Boundary terms in a cluster bound for the Hubbard model on a two-dimensional net with triangles, hexagons and three sites per cell at n = 1

Spin-½ electrons move on an infinite two-dimensional lattice with sites A, B and C in each cell. Each cell's bonds, with the far end's cell offset in brackets, are of three types:
  α: A–B
  β: A–C, B–C, A–C(0,1), B–C(0,1)
  γ: A–B(1,0)
Each site has four bonds.

  H = −Σ_bonds t T_ij + Σ_sites U d_i,

with T_ij = Σ_σ (c†_iσ c_jσ + h.c.), n_i = n_i↑ + n_i↓ and d_i = n_i↑ n_i↓. Here t = 1 and U = 1. There is n = 1 electron per site, and e is the ground-state energy per site.

Take the cluster A00 B00 C00 B10, with sites numbered 1 to 4 in that order. Sites are named by position, so B10 is site B of cell (1,0). Which equalities between the means of equivalent operators raise its lower bound on e most, starting from equal weights?

Bounds are rounded outwards (lower ones down, upper ones up). Gaps and percentages come from the printed numbers.

Averaging a ground state over the lattice's symmetries keeps its energy and gives equivalent terms equal means. The equivalent sites are A ~ B. So if a cluster operator h has the same total coefficient, for each type of term, as one cell of H − μ Σ n_i, then 3e − 3μ = ⟨h⟩, which is at least the lowest level λ of h over all sectors of particle number and Sᶻ. Each bound has its own best μ, and a cluster's means refer to a mixture of the lowest states of h with the right density. The cluster has the bonds α 12, β 13 23, γ 14. Equal weights give
  h = −(T_12 + T_14) − 2(T_13 + T_23) + (2/3)(d_1 + d_2 + d_4) + d_3 − μ[(2/3)(n_1 + n_2 + n_4) + n_3],
and e ≥ −2.2629 at μ ≈ 2.42. The largest sector has 36 states. Some of the means that should agree are (uncertified)
  d_1 0.162, d_2 0.120, d_4 0.503;
  T_13 1.093, T_23 1.626;
  n_1 0.844, n_2 0.740, n_4 1.446.

Upper bounds come from trial states. Uncorrelated sites, filled at random so as to minimize just the on-site terms, have energy 0. A Hartree–Fock state with no appreciable local spins and about equal densities on equivalent sites gives e ≤ −1.4001. Separate strips holding 11/12 of the bonds, in matrix-product states of bond dimension 50, give e ≤ −1.2355. A gap is the distance from a lower bound to −1.4001, relative to the energy 1.4001 gained over the uncorrelated sites.

If operators F and G are equivalent in the lattice, a multiple of F − G may be added to h, and the best one forces ⟨F⟩ = ⟨G⟩. We write X_ij = Σ_σ (c†_iσ c_jσ + h.c.) n_i,−σ and Y_ij = Σ_σ (c†_iσ c_jσ + h.c.)(n_i,−σ − n_j,−σ)². For the five types of operator whose means disagree most, among simple ones on up to three orbitals, imposing just the most violated relation gives
  n_4 − n_2, with mean 0.706: e ≥ −2.1841;
  Y_23 − Y_13, with mean 0.640: e ≥ −2.2203;
  n_1 T_23 − n_2 T_13, with mean 0.633: e ≥ −2.2251;
  T_23 − T_13, with mean 0.533: e ≥ −2.2184;
  X_41 − X_14, with mean 0.520: e ≥ −2.2116.
Each step below makes such trials and keeps the best, reoptimizing all coefficients. An arrow is a translation, and ~ another symmetry.
step | F | G | their sites | ⟨F⟩, ⟨G⟩ before | both after | lower bound | its rise as a share of the starting gap
1 | n_4 | n_2 | B10 → B00 | 1.446, 0.740 | 1.072 | −2.1841 | 9.1%
2 | Y_23 | Y_13 | B00 C00 ~ A00 C00 | 1.354, 0.722 | 1.026 | −2.1500 | 4.0%
3 | n_4 | n_1 | B10 ~ A00 | 1.108, 0.966 | 1.057 | −2.1415 | 1.0%
4 | d_1 | d_4 | A00 ~ B10 | 0.263, 0.230 | 0.259 | −2.1377 | 0.4%
5 | T_23 | T_13 | B00 C00 ~ A00 C00 | 1.387, 1.376 | 1.383 | −2.1370 | 0.1%
6 | d_1 T_23 | d_2 T_13 | A00 B00 C00 ~ B00 A00 C00 | 0.329, 0.308 | 0.323 | −2.1365 | 0.1%
7 | X_41 | X_14 | B10 A00 ~ A00 B10 | 0.750, 0.744 | 0.747 | −2.1365 | 0%

Steps 2, 6 and 7 bring in operators that h did not contain. Rounded to three decimals, the final certificate, at μ = 1.932, adds to h
  0.133(n_4 − n_2) + 0.02(Y_23 − Y_13) + 0.772(n_4 − n_1) + 0.577(d_1 − d_4) + 0.413(T_23 − T_13) + 0.143(d_1 T_23 − d_2 T_13) + 0.052(X_41 − X_14).
With 0, 1, 2, … electrons the lowest levels are about 0.00, −5.36, −10.38, −11.35, −12.205, −12.205, −12.10, −10.54, −8.59. The proved minimum gives e ≥ [−12.2055 + 1.932 × 3]/3 = −2.1365.

Optimizing the weights of H's terms imposes 5 relations and gives −2.1365. Whole families, with S_i the spin at i, P_ij = c†_i↑ c†_i↓ c_j↓ c_j↑ + h.c., S_ij = ½ c†_i σ c_j + h.c. (σ being the Pauli matrices) and R_kij = c†_k↑ c†_k↓ (c_i↓ c_j↑ + c_j↓ c_i↑) + h.c., add to that:
family | more relations | lower bound | share of that gap closed
+ the families on up to two orbitals together | 13 | −2.1364 | 0.01%
+ the families on up to three orbitals together | 19 | −2.1364 | 0.01%
The families X_ij, n_i d_j, n_k T_ij, S_k·S_ij, d_k T_ij, d_k S_i·S_j, n_i n_j, S_i·S_j, d_i d_j, P_ij, Y_ij, R_kij and n_k S_i·S_j, with 19 relations in all, gain next to nothing alone and have no row. The last row took <0.1 s from a warm start, and the seven chosen relations reach 99.9% of its gain over their starting point.

The gap 0.7363 of the best bound splits among the terms of H by the difference of their uncertified means:
term | coefficient per site | mean in the bound | in the best trial state | part of the gap
d_i on A and B | 2/3 | 0.258 | 0.243 | −0.010
d_i on C | 1/3 | 0.179 | 0.263 | 0.028
T_ij on α bonds | −1/3 | 0.154 | 0.676 | −0.174
T_ij on β bonds | −4/3 | 1.385 | 0.798 | 0.783
T_ij on γ bonds | −1/3 | 1.411 | 1.084 | 0.109

Result: −2.1364 ≤ e ≤ −1.4001, a gap of 53%. The lower bound comes from adding the families on up to two orbitals together, by a separate certificate that is not shown.